Bottom of the lowest band, from local energies, in a hexagonal lattice with plane group p6mm

A particle in the infinite continuum has H = −∇² + V, where

V = C₁ − 1.5 C₂
C₁ = cos(3x − 2y) + cos(3x − y) + cos(2x − 3y) + cos(2x + y) + cos(x − 3y) + cos(x + 2y)
C₂ = cos 3x + cos 3y + cos(3x − 3y)

The coordinates are the phases bᵢ·r of the cell's reciprocal basis, so ∇² = ∂x² + ∂x∂y + ∂y², with energies in units of ħ²b₁²/2m. Reciprocal vectors G = (h, j) have integer entries, and |G|² = h² + hj + j². Bound the least energy E₀, which is measured from V's mean.

Bounds are rounded outwards (lower ones down, upper ones up). Percentages come from the printed numbers.

Term by term V ≥ −(1×6 + 1.5×3) = −10.5, and subdividing the cell proves V ≥ v = −7.51. To improve on E₀ ≥ −7.51, write H = (∇ + ∇S)†·(∇ + ∇S) + ε, with S real and periodic. Here ε = V + ∇²S − |∇S|² is the local energy of exp(−S). The first term is nonnegative and annihilates exp(−S), so min ε ≤ E₀ ≤ max ε (Barta).

Build S from C₁ and C₂. Each symmetrized wave C below has −∇²C = tC, so its coefficient in ∇Cᵢ·∇Cⱼ is that in CᵢCⱼ times (tᵢ + tⱼ − t)/2.

wave | t | size at most
C₁ | 7 | 6
C₂ | 9 | 3
C₃ = cos x + cos y + cos(x − y) | 1 | 3
C₄ = cos(2x − y) + cos(x − 2y) + cos(x + y) | 3 | 3
C₅ = cos 2x + cos 2y + cos(2x − 2y) | 4 | 3
C₆ = cos(4x − 2y) + cos(2x − 4y) + cos(2x + 2y) | 12 | 3
C₇ = cos(4x − 3y) + cos(4x − y) + cos(3x − 4y) + cos(3x + y) + cos(x − 4y) + cos(x + 3y) | 13 | 6
C₈ = cos 4x + cos 4y + cos(4x − 4y) | 16 | 3
C₉ = cos(5x − 3y) + cos(5x − 2y) + cos(3x − 5y) + cos(3x + 2y) + cos(2x − 5y) + cos(2x + 3y) | 19 | 6
C₁₀ = cos(5x − 4y) + cos(5x − y) + cos(4x − 5y) + cos(4x + y) + cos(x − 5y) + cos(x + 4y) | 21 | 6
C₁₁ = cos 5x + cos 5y + cos(5x − 5y) | 25 | 3
C₁₂ = cos(6x − 3y) + cos(3x − 6y) + cos(3x + 3y) | 27 | 3
C₁₃ = cos(6x − 4y) + cos(6x − 2y) + cos(4x − 6y) + cos(4x + 2y) + cos(2x − 6y) + cos(2x + 4y) | 28 | 6
C₁₄ = cos(6x − 5y) + cos(6x − y) + cos(5x − 6y) + cos(5x + y) + cos(x − 6y) + cos(x + 5y) | 31 | 6
C₁₅ = cos 6x + cos 6y + cos(6x − 6y) | 36 | 3

C₁² = 3 + C₃ + C₄ + C₁ + C₆ + C₈ + C₁₀ + C₁₁ + C₁₂ + (1/2) C₁₃, so |∇C₁|² = 21 + (13/2) C₃ + (11/2) C₄ + (7/2) C₁ + C₆ − C₈ − (7/2) C₁₀ − (11/2) C₁₁ − (13/2) C₁₂ − (7/2) C₁₃
C₁C₂ = C₃ + C₅ + (1/2) C₇ + (1/2) C₉ + (1/2) C₁₃ + (1/2) C₁₄, so ∇C₁·∇C₂ = (15/2) C₃ + 6 C₅ + (3/4) C₇ − (3/4) C₉ − 3 C₁₃ − (15/4) C₁₄
C₂² = 3/2 + C₂ + C₁₂ + (1/2) C₁₅, so |∇C₂|² = 27/2 + (9/2) C₂ − (9/2) C₁₂ − (9/2) C₁₅

For S = s₁C₁ + s₂C₂, ε has mean −21 s₁² − 13.5 s₂², and its terms include C₁ times 1 − 7 s₁ − 3.5 s₁² and C₂ times −1.5 − 9 s₂ − 4.5 s₂².

The coefficients 1/7 and −1/6 would make ∇²S cancel V. Tuned for a term-by-term estimate, S = 0.13 C₁ − 0.078 C₂ gives
ε = −0.437034 + 0.03085 C₁ − 0.825378 C₂ + 0.04225 C₃ − 0.09295 C₄ + 0.12168 C₅ − 0.0169 C₆ + 0.01521 C₇ + 0.0169 C₈ − 0.01521 C₉ + 0.05915 C₁₀ + 0.09295 C₁₁ + 0.137228 C₁₂ − 0.00169 C₁₃ − 0.07605 C₁₄ + 0.027378 C₁₅.
The waves add up to at most 5.310 in size, so E₀ ≥ −5.75.

Tuned for the true minimum, S = 0.052 C₁ − 0.19 C₂ gives
ε = −0.544134 + 0.626536 C₁ + 0.04755 C₂ + 0.130624 C₃ − 0.014872 C₄ + 0.11856 C₅ − 0.002704 C₆ + 0.01482 C₇ + 0.002704 C₈ − 0.01482 C₉ + 0.009464 C₁₀ + 0.014872 C₁₁ + 0.180026 C₁₂ − 0.049816 C₁₃ − 0.0741 C₁₄ + 0.16245 C₁₅.
Subdivision proves −2.25 ≤ ε ≤ 4.5 everywhere.

Since min ε is concave in S, it can be maximized numerically, and then proved by subdivision. The listed waves join S in order of their terms' sizes in the last ε above. The shortfall is measured from the upper end of −1.0829 ≤ E₀ ≤ −1.0828, which Ritz's method and a Schur complement give in 498 fully symmetric functions (the ground state is positive, so it has that symmetry).

waves in S | rounded coefficients of C₁, C₂ | E₀ ≥ | relative shortfall | time
C₁ and C₂ | 0.052, −0.19 | −2.25 | 108% | 29 ms
+ C₁₂, C₁₅ | 0.077, −0.19 | −1.90 | 75% | 48 ms
+ C₃, C₅, C₁₄ | 0.11, −0.15 | −1.58 | 46% | 56 ms
+ C₄, C₆, C₇, C₈, C₉, C₁₀, C₁₁, C₁₃ | 0.11, −0.14 | −1.28 | 18% | 0.4 s
+ 15 more from the previous row's ε | 0.12, −0.15 | −1.102 | 1.8% | 2.1 s

Add one wave to C₁ and C₂ and optimize again, for six of the 13 others. C₅ with a rounded coefficient of 0.12 gives E₀ ≥ −2.06 (removing 16% of the shortfall), C₁₂ with 0.013 gives −2.04 (18%), C₁₄ with −0.0062 gives −1.94 (27%) and C₁₅ with 0.0087 gives −1.99 (22%). C₃ and C₁₃ each remove little or nothing.

Second-order perturbation theory gives −1²×3/7 − 1.5²×(3/2)/9 ≈ −0.8036, which is provably too high, by about 26% of |E₀|.